How many s, p, d, f and g electrons does Ac²⁵⁺ have?

The actinium ion Ac²⁵⁺ has 64 electrons and a fixed nucleus, with H = Σᵢ(−½∇ᵢ² − 89/rᵢ) + W (continuum, nonrelativistic, atomic units), where W sums 1/rᵢⱼ over 2016 pairs. Let n count the electrons with orbital angular momentum l. Bound ⟨n⟩ in an exact ground state, of energy E.

Bounds are rounded outwards (lower ones down, upper ones up). The gap and percentages come from the printed numbers.

The Hartree–Fock determinant [Kr] 4d¹⁰ 4f¹⁴ 5s² 5p² ³P gives E ≤ −23473. So for any number t, a lower bound L on H + tn gives, in the ground state, t⟨n⟩ ≥ L − E ≥ L + 23473. Smearing the 64 electrons to Gaussians of width s lowers their repulsion, and their difference from a screening charge (charges q shaped like exp(−r²/a²)) has a positive Coulomb energy. Dropping that square gives Onsager's inequality W ≥ Σᵢu(rᵢ) − D, with u(r) = maxₛ[Σq erf(r/√(a² + s²))/r − 1/(√(2π)s)] and D = ΣΣqq′/√(π(a² + a′²)). That leaves independent electrons, whose lowest levels we add up. At t = 0, (q, a) = (1.9, 0.017), (7.4, 0.052), (18.5, 0.14), (35.6, 0.35) gives D ≤ 7559.60 (the unrounded sum of self-energies near 84.7, 420, 975, 1445 and cross terms near 290, 281, 218, 1034, 840, 1971). At a few radii, with one term for each Gaussian and the smeared electron's self-energy last, adding the terms as rounded:

r | best s | u(r) | screened charge 89 − ru
0.01 | 0.012 | 96 + 155 + 148 + 115 − 33 = 481 | 84.2
0.03 | 0.017 | 58 + 139 + 146 + 114 − 23 = 434 | 76.0
0.1 | 0.037 | 19.0 + 72.0 + 124.2 + 111.1 − 10.8 = 315.5 | 57.5
0.3 | 0.087 | 6.3 + 24.7 + 61.0 + 90.3 − 4.6 = 177.7 | 35.7
1 | 0.38 | 1.90 + 7.40 + 18.49 + 35.38 − 1.05 = 62.12 | 26.9

Lower bounds on the filled levels of −½∇² − 89/r + u are 1s² −3496.59, 2s² −626.30, 2p⁶ −607.66, 3s² −174.90, 3p⁶ −165.56, 3d¹⁰ −147.75, 4s² −60.90, 4p⁶ −56.55, 4d¹⁰ −48.32, 4f¹⁴ −36.89, 5s² −28.90, 5p² −27.04, so E ≥ −16285.04 − 7559.60 ≥ −23845. That gap, 372 or 1.6% of the upper bound's size, gets divided by t, so t can't be small, while a large t distorts the atom.

The term tn shifts every level of one l by t, so t > 0 bounds the count from below and t < 0 from above. Each time the screening is refitted and the levels are refilled. An l that the determinant leaves empty is only lowered. The table has the best t tried from a round series, and, if that gives information, a smaller and a larger one.

l | t | L | count
s | 100 | −23173 | ≥ 3.0
s | 200 | −22663 | ≥ 4.0
s | 500 | −21462 | ≥ 4.0
s | −20 | −24066 | ≤ 29.7
s | −50 | −24535 | ≤ 21.3
s | −100 | −25965 | ≤ 25.0
p | 70 | −22791 | ≥ 9.7
p | 150 | −21834 | ≥ 10.9
p | 300 | −20896 | ≥ 8.5
p | −20 | −24300 | ≤ 41.4
p | −50 | −25235 | ≤ 35.3
p | −100 | −27395 | ≤ 39.3
d | 70 | −22860 | ≥ 8.7
d | 150 | −22092 | ≥ 9.2
d | 300 | −22041 | ≥ 4.7
d | −20 | −24336 | ≤ 43.2
d | −50 | −25386 | ≤ 38.3
d | −100 | −27576 | ≤ 41.1
f | 3000 | −23614 | ≥ −0.1 (no information)
f | −20 | −24170 | ≤ 34.9
f | −50 | −24891 | ≤ 28.4
f | −100 | −26649 | ≤ 31.8
g | −15 | −23854 | ≤ 25.4
g | −30 | −23960 | ≤ 16.3
g | −70 | −24878 | ≤ 20.1

With the s levels lowered by 50, (q, a) = (4.1, 0.025), (16.7, 0.093), (31.5, 0.29), (10.5, 1.7) gives D ≤ 6468.68 and, per electron, the lower bounds 1s² −3569.12, 2s² −697.69, 2p⁶ −628.95, 3s² −245.86, 3p⁶ −186.54, 3d¹⁰ −168.80, 4s² −127.04, 5s² −88.70, 4p⁶ −72.72, 6s² −72.57, 4d¹⁰ −64.70, 7s² −64.44, 8s² −59.95, 9s² −57.28, 10s² −55.57, 11s² −54.41, 4f⁴ −54.14, so H + tn ≥ −18066.08 − 6468.68 ≥ −24535. Compared with t = 0, the filling has 2 more in 6s, 2 more in 7s, 2 more in 8s, 2 more in 9s, 2 more in 10s and 2 more in 11s, with 10 fewer in 4f and 2 fewer in 5p. Hence the s count is ≤ (−24535 + 23473)/(−50) ≤ 21.3.

With the p levels lowered by 50, (q, a) = (3.9, 0.024), (16.2, 0.09), (26.4, 0.27), (17, 0.98) gives D ≤ 6343.48 and, per electron, the lower bounds 1s² −3522.14, 2p⁶ −683.01, 2s² −651.75, 3p⁶ −240.20, 3s² −199.44, 3d¹⁰ −172.67, 4p⁶ −124.24, 5p⁶ −85.85, 4s² −78.52, 6p⁶ −70.09, 4d¹⁰ −66.35, 7p⁶ −62.77, so H + tn ≥ −18890.86 − 6343.48 ≥ −25235. Compared with t = 0, the filling has 4 more in 5p, 6 more in 6p and 6 more in 7p, with 14 fewer in 4f and 2 fewer in 5s. Hence the p count is ≤ (−25235 + 23473)/(−50) ≤ 35.3.

With the f levels lowered by 50, (q, a) = (2.6, 0.02), (8.7, 0.063), (27.5, 0.18), (24.7, 0.53) gives D ≤ 6956.97 and, per electron, the lower bounds 1s² −3514.41, 2s² −640.59, 2p⁶ −622.58, 3s² −185.92, 3p⁶ −176.79, 3d¹⁰ −159.39, 4f¹⁴ −95.14, 5f¹⁴ −71.80, 4s² −68.77, 4p⁶ −64.46, so H + tn ≥ −17933.42 − 6956.97 ≥ −24891. Compared with t = 0, the filling has 14 more in 5f, with 10 fewer in 4d, 2 fewer in 5s and 2 fewer in 5p. Hence the f count is ≤ (−24891 + 23473)/(−50) ≤ 28.4.

Taking the best rows, and that each count lies between 0 and 64:

l | determinant | certified
s | 2 + 2 + 2 + 2 + 2 | 4.0 to 21.3
p | 6 + 6 + 6 + 2 | 10.9 to 35.3
d | 10 + 10 | 9.2 to 38.3
f | 14 | 0.0 to 28.4
g | 0 | 0.0 to 16.3

The lower bounds account for 24.1 of the 64 electrons, or 38%. The table shows a positive mean count for s, p and d, and leaves that open for f and g.